The saturation field of the Hubbard model with exchange on the pyrochlore lattice

Spin-½ electrons move on an infinite three-dimensional lattice with sites A, B, C and D in each cell. Each cell's bonds, with the far end's cell offset in brackets, are A–B, A–C, A–D, B–C, B–D, C–D, B–A(1,0,0), C–A(0,1,0), D–A(0,0,1), B–D(1,0,−1), B–C(1,−1,0), C–D(0,1,−1). Each site has six bonds.

  H = Σ_bonds [−t T_ij + J S_i·S_j] + Σ_sites U d_i,

with T_ij = Σ_σ (c†_iσ c_jσ + h.c.), n_i = n_i↑ + n_i↓, d_i = n_i↑ n_i↓ and S_i the spin at i. Here t = 1, J = 0.4 and U = 6. There is n = 1 electron per site. A field adds −ω times the total Sᶻ. What is the least ω = ω_c at which the state with all spins up is a ground state?

Bounds are rounded outwards (lower ones down, upper ones up), and Lanczos's values of Δ up. Percentages come from the printed bounds.

A lower bound on ω_c. The polarized state cannot hop, and is an eigenstate of H with energy 0.3 per site. If one flipped spin changes H by Δ, a dilute gas of them wins for ω < −Δ. Apply 3 S⁻_A − S⁻_B − S⁻_C − S⁻_D, summed over the cells R with phase exp(ik·R) at k = (0, 0, 0). Lanczos's recursion from this state has the diagonal elements −1.6, 4.9, 218/45, ≈4.7713, ≈4.8261 and squared couplings 16, 18, 4186/405, ≈21.037. Numbers marked ≈ are rounded from exact fractions, which the later steps use. Two vectors give Δ = 1.65 − √(10.5625 + 16) ≤ −3.5038, and further ones −3.9512, −4.0280 and −4.0619.
A larger basis has every configuration, up to translation, that H reaches in a few steps from a flip within one site. At k = (0, 0, 0) the proved bounds are:
steps | configurations | ω_c is at least
1 | 28 | 3.6893
2 | 100 | 3.9932
3 | 292 | 4.0561
4 | 604 | 4.0735
The flip can also fall apart. A hole at k = (0, 0, 0) changes H by at most −2.6000, and a distant down electron at k = (0, 0, 0) by at most −0.6000, so ω_c ≥ 3.2, which is no better.

An upper bound. Spread the terms of one cell of H − ωSᶻ − μ Σ n_i over equivalent places in a cluster operator h. The whole is then a positive sum of symmetric copies of h, so if all spins up is lowest in each, it is an exact ground state. The table has the least ω for which this was proved, with each type of term's total shared equally and with the shares optimized. All sites are equivalent. Sites are named by position, so B100 is site B of cell (1,0,0).
row | sites | bonds | equal weights | optimized | excess over 4.0735 | seconds
(a) | A000 B000 | 1 | 11.118 | 11.118 | 173% | <0.1
(b) | A000 B000 C000 | 3 | 7.166 | 7.166 | 76% | <0.1
(c) | A000 B000 C000 D000 | 6 | 5.731 | 5.731 | 41% | <0.1
(d) | A000 B000 C000 D000 A001 | 7 | 7.504 | 5.609 | 38% | 0.4
(e) | A001 B001 C001 D001 D010 A011 | 9 | 7.783 | 5.475 | 34% | 1
(f) | A011 B011 C011 D011 C101 D110 A111 | 12 | 7.450 | 5.228 | 28% | 3

Row (a), with sites numbered from 1 as listed, has bonds 12. At ω = 11.12 and μ = 1.047, take
  h = −12 T_12 + 4.8 S_1·S_2 + 24(d_1 + d_2)/2 − 4.188(n_1 + n_2)/2 − 44.48(Sᶻ_1 + Sᶻ_2)/2.
All spins up has −25.228. With Sᶻ lower by ½, 1, 3/2, … the lowest levels exceed that by about 0.01, 0.004, 22.25, 44.48. So ω_c ≤ 11.12. The table's 11.118 has a separate certificate, not shown, with less rounded coefficients.

Row (b) has bonds 12 13 23. At ω = 7.17 and μ = 1.261, take
  h = −12(T_12 + T_13 + T_23)/3 + 4.8(S_1·S_2 + S_1·S_3 + S_2·S_3)/3 + 24(d_1 + d_2 + d_3)/3 − 5.044(n_1 + n_2 + n_3)/3 − 28.68(Sᶻ_1 + Sᶻ_2 + Sᶻ_3)/3.
All spins up has −18.184. The levels exceed that by about 1.66, 0.006, 0.01, 9.57, 20.78, 28.68. So ω_c ≤ 7.17. The table's 7.166 has a separate certificate.

Row (d) has bonds 12 13 14 23 24 34 45. At ω = 5.62 and μ = 1.507, take
  h = −5.536(T_12 + T_13 + T_23)/3 − 5.909(T_14 + T_24 + T_34)/3 − 0.555 T_45 + 2.569(S_1·S_2 + S_1·S_3 + S_2·S_3)/3 + 2.717(S_1·S_4 + S_2·S_4 + S_3·S_4)/3 − 0.486 S_4·S_5 + 16.191(d_1 + d_2 + d_3)/3 + 7.751 d_4 + 0.058 d_5 − 3.501(n_1 + n_2 + n_3)/3 − 2.433 n_4 − 0.094 n_5 − 16.753(Sᶻ_1 + Sᶻ_2 + Sᶻ_3)/3 − 5.701 Sᶻ_4 − 0.026 Sᶻ_5.
All spins up has −16.068. The levels exceed that by about 0.004, 0.009, 0.01, 0.02, 0.61, 2.03, 6.25, 11.32, 17.79, 22.48. So ω_c ≤ 5.62. The table's 5.609 has a separate certificate.

Row (e) has bonds 12 13 14 23 24 34 35 36 56. At ω = 5.48 and μ = 1.512, take
  h = −4.709(T_12 + T_14 + T_24)/3 − 5.613(T_13 + T_23 + T_34)/3 − 1.399(T_35 + T_36)/2 − 0.279 T_56 + 3.441(S_1·S_2 + S_1·S_4 + S_2·S_4)/3 + 2.752(S_1·S_3 + S_2·S_3 + S_3·S_4)/3 − 1.217(S_3·S_5 + S_3·S_6)/2 − 0.176 S_5·S_6 + 13.024(d_1 + d_2 + d_4)/3 + 9.625 d_3 + 1.351(d_5 + d_6)/2 − 2.108(n_1 + n_2 + n_4)/3 − 3.204 n_3 − 0.736(n_5 + n_6)/2 − 16.401(Sᶻ_1 + Sᶻ_2 + Sᶻ_4)/3 − 5.385 Sᶻ_3 − 0.134(Sᶻ_5 + Sᶻ_6)/2.
All spins up has −15.808. The levels exceed that by about 0.03, 0.003, 0.07, 0.007, 0.04, 0.13, 0.71, 2.15, 6.01, 11.05, 17.49, 21.92. So ω_c ≤ 5.48. The table's 5.475 has a separate certificate.

Row (f) is best, and equal weights reach only 5.731. Result: 4.0735 ≤ ω_c ≤ 5.228. So no larger complex can lie more than 1.1545 per flip below the best of the trial states. The upper bound comes from row (f), by a separate certificate that is not shown.